A wire network of seven cells at flux 1/10 per square

· · 1 ·
2 3 4 5
6 6 7 ·

Equal digits mark the unit squares of one cell, and thin wires follow the cells' outlines. With f = 1/10 flux quanta per square, bound the lowest eigenvalue λ of (−i d/ds − a)², where a is the vector potential along a wire and junctions are Kirchhoff. In a superconductor, λ sets the Little–Parks shift of Tc.

Bounds are rounded outwards (lower ones down, upper ones up). Percentages come from the printed bounds.

From the picture's lower left corner, the junctions are at A(1, 2), B(2, 2), C(3, 2), D(0, 1), E(1, 1), F(2, 1), G(3, 1), H(2, 0). A ring of length P whose flux is δ from an integer costs at least (2πδ/P)². Share out each wire's kinetic energy among rings:

cells enclosed | wires | P | flux | level | share | share×level ≥
3, 4, 6 | AB AE BC CG DE DH FG FH | 10 | 2/5 | 4π²/625 | 1/2 | 0.0315
1, 4, 5, 7 | BC′ BF CG′ FH GH | 10 | 2/5 | 4π²/625 | 1/2 | 0.0315
2, 4, 6, 7 | AD AE BC BF CG DH EF GH | 12 | 1/2 | π²/144 | 1/2 | 0.0342
1, 2, 3, 4, 5 | AB AD BC′ CG′ DE EF FG | 12 | 1/2 | π²/144 | 1/2 | 0.0342

No wire's shares may exceed 1 in all, and each wire collects share×level from every ring through it. The phase θ is for later.

wire | cells beside it | ℓ | θ = 2πf∫x dy | share used | cost per probability
AB | 3 | 1 | 0 | 1 | 0.0315 + 0.0342 = 0.0657
AD | 2 | 2 | 0 | 1 | 0.0342 + 0.0342 = 0.0684
AE | 2, 3 | 1 | −π/5 | 1 | 0.0315 + 0.0342 = 0.0657
BC | 1, 4 | 1 | 0 | 1 | 0.0315 + 0.0342 = 0.0657
BC′ | 1 | 3 | −π/5 | 1 | 0.0315 + 0.0342 = 0.0657
BF | 3, 4 | 1 | −2π/5 | 1 | 0.0315 + 0.0342 = 0.0657
CG | 4, 5 | 1 | −3π/5 | 1 | 0.0315 + 0.0342 = 0.0657
CG′ | 5 | 3 | −4π/5 | 1 | 0.0315 + 0.0342 = 0.0657
DE | 2, 6 | 1 | 0 | 1 | 0.0315 + 0.0342 = 0.0657
DH | 6 | 3 | 0 | 1 | 0.0315 + 0.0342 = 0.0657
EF | 3, 6 | 1 | 0 | 1 | 0.0342 + 0.0342 = 0.0684
FG | 4, 7 | 1 | 0 | 1 | 0.0315 + 0.0342 = 0.0657
FH | 6, 7 | 1 | −2π/5 | 1 | 0.0315 + 0.0315 = 0.0630
GH | 7 | 2 | −3π/5 | 1 | 0.0315 + 0.0342 = 0.0657

The cheapest wire bounds the whole, so λ ≥ 0.0630, set by FH. From above, London's trial state has constant modulus. If its phase winds (0, 0, 0, 0, 0, 0, 0) times around the cells, its loop currents 2πj obey Kirchhoff's equations, with lengths as resistances and winding − flux as the source:

4j₁ − j₄ = −1/10
4j₂ − j₃ − j₆ = −1/10
−j₂ + 4j₃ − j₄ − j₆ = −1/10
−j₁ − j₃ + 4j₄ − j₅ − j₇ = −1/10
−j₄ + 4j₅ = −1/10
−j₂ − j₃ + 6j₆ − j₇ = −1/5
−j₄ − j₆ + 4j₇ = −1/10

Thus j ≈ (−0.0457, −0.0612, −0.0777, −0.0829, −0.0457, −0.0669, −0.0625), and Σj×(right side) ≈ 0.05095. Times 4π², over the total length 22, this gives λ ≤ 0.09143. The windings (0, 0, 0, 0, 0, 1, 0) give the next-lowest value, 0.2125.

Solving on each wire gives an exact count. The levels below k² number Σ⌊kℓ/π⌋ plus the negative pivots of the Hermitian matrix with diagonal Σ cot kℓ and off-diagonals −Σexp(iθ)/sin kℓ.

Here every kℓ is below π, so only the pivots count.

k | pivots, A to H | count
0.2958 | 8.05, 9.20, 5.95, 5.10, 4.57, 7.40, 2.47, 0.0016 | 0
0.2959 | 8.05, 9.19, 5.95, 5.10, 4.57, 7.40, 2.46, −0.0036 | 1

The count gives 0.087497 ≤ λ ≤ 0.087557. The rings reach 72% of that upper bound, and London's exceeds it by 4.4%.

The three methods at this and other fields:

flux f | rings' bound, best shares | λ | London's bound | windings
1/16 | 0.0256 | 0.0352 to 0.0353 | 0.0358 | (0, 0, 0, 0, 0, 0, 0)
1/10 | 0.0657 | 0.087497 to 0.087557 | 0.0915 | (0, 0, 0, 0, 0, 0, 0)
1/8 | 0.0845 | 0.130 to 0.131 | 0.143 | (0, 0, 0, 0, 0, 0, 0)
3/16 | 0.0981 | 0.206 to 0.207 | 0.233 | (0, 0, 0, 0, 0, 1, 0)
1/4 | 0.132 | 0.260 to 0.261 | 0.333 | (0, 0, 0, 0, 0, 1, 0)
3/8 | 0.129 | 0.285 to 0.286 | 0.388 | (0, 0, 0, 1, 0, 1, 0)
1/2 | 0.154 | 0.293 to 0.294 | 0.522 | (0, 1, 0, 1, 0, 1, 0)